A correlation in the repulsive lattice gas on the Cairo pentagonal lattice with two types of bond

The infinite Cairo pentagonal lattice has sites A to F in each cell (x,y). With a bare letter meaning cell 0, the bonds of type 1 are the translates of A–B, A–E(0,−1), B–C(1,0), B–D, B–F(0,−1), C–E, D–E and E–F(−1,0); those of type 2 are the translates of A–C and D–F. Each site holds n = 0 or 1 particles. The Boltzmann weight has a factor (1/8)^(nᵢnⱼ) for each bond of type 1, (1/6)^(nᵢnⱼ) for each bond of type 2 and 4^nᵢ for each site. Bound ⟨nᵢnⱼ⟩ on sites B and D, averaged over the lattice's symmetries, in any periodic Gibbs state.

Bounds are rounded outwards (lower ones down, upper ones up), and the gaps between them come from the printed numbers.

Averaging over lattice symmetries keeps a state Gibbs. In a Gibbs state any finite set of free sites has Boltzmann probabilities given its boundary (the Dobrushin–Lanford–Ruelle equations), but the boundary's distribution is unknown. So any quantity's average lies between its least and greatest conditional mean, and terms that average to zero by symmetry may be added to it first. The tables give these conditional means, with one boundary state for each distinct row of means, and in each ⟨X⟩ is the wanted average.

Let site 0 = B be free, with the boundary 1 = A, 2 = C(1,0), 3 = D, 4 = F(0,−1). Take X = (n₀n₁ + n₀n₂ + n₀n₃ + n₀n₄)/4.
boundary | odds 0:1 | X
0000 | 1:4 | 0
0001 | 2:1 | 1/12
0011 | 16:1 | 1/34
0111 | 128:1 | 1/172
1111 | 1024:1 | 1/1025
X is least at 0000, so ⟨X⟩ ≥ 0. X is greatest at 0001, so ⟨X⟩ ≤ 1/12.

Let sites 0 = A and 1 = B be free, with the boundary 2 = E(0,−1), 3 = C, 4 = C(1,0), 5 = D, 6 = F(0,−1). Take X = n₀n₁, Y = (n₀n₂ + n₁n₄ + n₁n₅ + n₁n₆)/4 and V = n₀n₂. By symmetry ⟨X⟩ = ⟨Y⟩ and ⟨X⟩ = ⟨V⟩.
boundary | odds 00:01:10:11 | X | Y | V | X − (X − Y) + (1/4)(X − V) | X − (4/5)(X − Y) + (1/6)(X − V)
00000 | 1:4:4:2 | 2/11 | 0 | 0 | 0.045 | 1/15
00001 | 4:2:16:1 | 1/23 | 3/92 | 0 | 0.043 | 0.042
00011 | 32:2:128:1 | 1/163 | 3/326 | 0 | 0.011 | 0.010
00111 | 256:2:1024:1 | 1/1283 | 9/5132 | 0 | 5/2566 | 0.002
01000 | 3:12:2:1 | 1/18 | 0 | 0 | 0.014 | 0.020
01001 | 24:12:16:1 | 1/53 | 13/212 | 0 | 0.066 | 0.056
01011 | 192:12:128:1 | 1/333 | 13/666 | 0 | 0.020 | 0.017
01111 | 1536:12:1024:1 | 1/2573 | 0.004 | 0 | 0.004 | 0.003
10000 | 4:16:2:1 | 1/23 | 3/92 | 3/23 | 0.011 | 0.020
10001 | 32:16:16:1 | 1/65 | 17/130 | 17/65 | 0.069 | 1/15
10011 | 256:16:128:1 | 1/401 | 0.102 | 129/401 | 0.022 | 0.029
10111 | 2048:16:1024:1 | 1/3089 | 0.087 | 0.332 | 0.004 | 0.014
11000 | 24:96:2:1 | 1/123 | 1/164 | 1/41 | 0.002 | 0.004
11001 | 192:96:16:1 | 1/305 | 57/610 | 17/305 | 0.080 | 1/15
11011 | 1536:96:128:1 | 1/1761 | 0.046 | 43/587 | 0.028 | 0.025
11111 | 12288:96:1024:1 | 1/13409 | 0.0245 | 0.0764 | 0.005 | 0.007
X − (X − Y) + (1/4)(X − V) is least at 00111, so ⟨X⟩ ≥ 5/2566. X − (4/5)(X − Y) + (1/6)(X − V) is greatest at 00000, 10001 and 11001, so ⟨X⟩ ≤ 1/15.

Let sites 0 = A, 1 = B and 2 = C(1,0) be free, with the boundary 3 = E(0,−1), 4 = C, 5 = D, 6 = F(0,−1), 7 = E(1,0), 8 = A(1,0). Take X = (n₀n₁ + n₁n₂)/2, Y = (n₁n₅ + n₁n₆)/2, V = (n₁n₄ + n₁n₈)/2 and W = (n₃n₄ + n₇n₈)/2. By symmetry ⟨X⟩ = ⟨Y⟩ and ⟨V⟩ = ⟨W⟩.
boundary | X | Y | V | W | X − (3/4)(X − Y) − (1/81)(V − W) | X − (8/17)(X − Y) + (1/34)(V − W)
000000 | 3/34 | 0 | 0 | 0 | 0.022 | 0.047
000001 | 8/89 | 0 | 39/178 | 0 | 0.020 | 327/6052
000010 | 10/111 | 0 | 0 | 0 | 0.023 | 0.048
000011 | 50/551 | 0 | 0.264 | 1/2 | 0.026 | 0.041
000100 | 3/209 | 9/418 | 0 | 0 | 0.020 | 0.018
000101 | 8/439 | 39/878 | 39/878 | 0 | 0.037 | 0.032
000110 | 10/531 | 17/354 | 0 | 0 | 0.041 | 0.033
000111 | 50/2371 | 0.0614 | 0.0614 | 1/2 | 0.057 | 0.027
001100 | 3/1609 | 9/1609 | 0 | 0 | 0.005 | 0.004
001101 | 8/3239 | 39/3239 | 39/6478 | 0 | 0.010 | 0.007
001110 | 10/3891 | 17/1297 | 0 | 0 | 0.010 | 0.008
001111 | 0.003 | 0.017 | 0.009 | 1/2 | 0.020 | −0.005
010001 | 13/269 | 0 | 169/269 | 0 | 377/87156 | 0.044
010010 | 15/341 | 0 | 221/682 | 0 | 0.007 | 0.033
010011 | 55/1781 | 0 | 97/137 | 1/2 | 0.005 | 0.022
010101 | 13/969 | 0.0872 | 169/969 | 0 | 0.067 | 0.053
010110 | 15/1181 | 0.0936 | 0.0936 | 0 | 0.072 | 0.054
010111 | 55/5421 | 97/834 | 97/417 | 1/2 | 0.093 | 0.052
011101 | 13/6569 | 0.0257 | 0.0257 | 0 | 0.019 | 0.014
011110 | 15/7901 | 0.028 | 0.014 | 0 | 0.021 | 0.015
011111 | 0.0016 | 97/2657 | 97/2657 | 1/2 | 0.034 | 0.004
100010 | 17/433 | 0 | 0 | 0 | 0.010 | 0.021
100011 | 57/2273 | 0 | 0.363 | 1/2 | 0.008 | 0.009
100110 | 17/1441 | 0.100 | 0 | 0 | 0.078 | 0.053
100111 | 57/6641 | 0.124 | 0.124 | 1/2 | 0.100 | 0.052
101110 | 17/9505 | 0.030 | 0 | 0 | 0.023 | 0.015
101111 | 0.001 | 0.040 | 0.020 | 1/2 | 0.036 | 0.005
110011 | 0.008 | 0 | 0.777 | 1 | 0.005 | −0.002
110111 | 0.0031 | 0.1516 | 0.3031 | 1 | 0.123 | 0.052
111111 | 0.001 | 0.052 | 0.052 | 1 | 0.051 | −0.003
X − (3/4)(X − Y) − (1/81)(V − W) is least at 010001, so ⟨X⟩ ≥ 377/87156. X − (8/17)(X − Y) + (1/34)(V − W) is greatest at 000001, so ⟨X⟩ ≤ 327/6052.

Using every such identity gives a linear program for the boundary states' probabilities. Each row below adds one set of free sites, which replaces any that it contains. Gaps are relative to |⟨nᵢnⱼ⟩|, which is 0.0308 at the last row's midpoint.
region added | unknowns | ⟨nᵢnⱼ⟩ ≥ | ⟨nᵢnⱼ⟩ ≤ | gap | time
each single site | 12 | 0.003 | 0.067 | 208% | <0.01 s
A, C | 13 | 0.013 | 0.066 | 172% | <0.01 s
A, B | 39 | 0.023 | 0.042 | 62% | <0.01 s
A, B, C(1,0) | 43 | 0.025 | 0.036 | 36% | <0.01 s
A, B, D | 107 | 0.0285 | 0.0344 | 19% | 0.03 s
F(−1,−1), B(−1,0), A, C | 100 | 0.0292 | 0.0325 | 11% | 0.02 s
F(−1,−1), E(0,−1), B(−1,0), A, C | 108 | 0.0295 | 0.0322 | 8.8% | 0.02 s
D(0,−1), F(0,−1), A, B, A(1,0), C(1,0) | 200 | 0.03028 | 0.03119 | 3.0% | 0.1 s
A, C, D, E, F, A(0,1), B(0,1) | 256 | 0.03042 | 0.03109 | 2.2% | 0.4 s
D(0,−1), F(0,−1), C(1,−1), E(1,−1), A, B, A(1,0), C(1,0) | 392 | 0.03048 | 0.03106 | 1.9% | 1 s

In row 8, the range is [0.0008, 0.1509] from one region and its own symmetries alone, [0.0182, 0.0525] with identities between single sites and [0.0300, 0.0316] with those between pairs. With the weight (1/8)^(nᵢnⱼ) changed to w^(nᵢnⱼ), row 8 gives [0.0137, 0.0143] at w = 1/15, [0.0562, 0.0584] at w = 1/5 and [0.1140, 0.1174] at w = 1/3.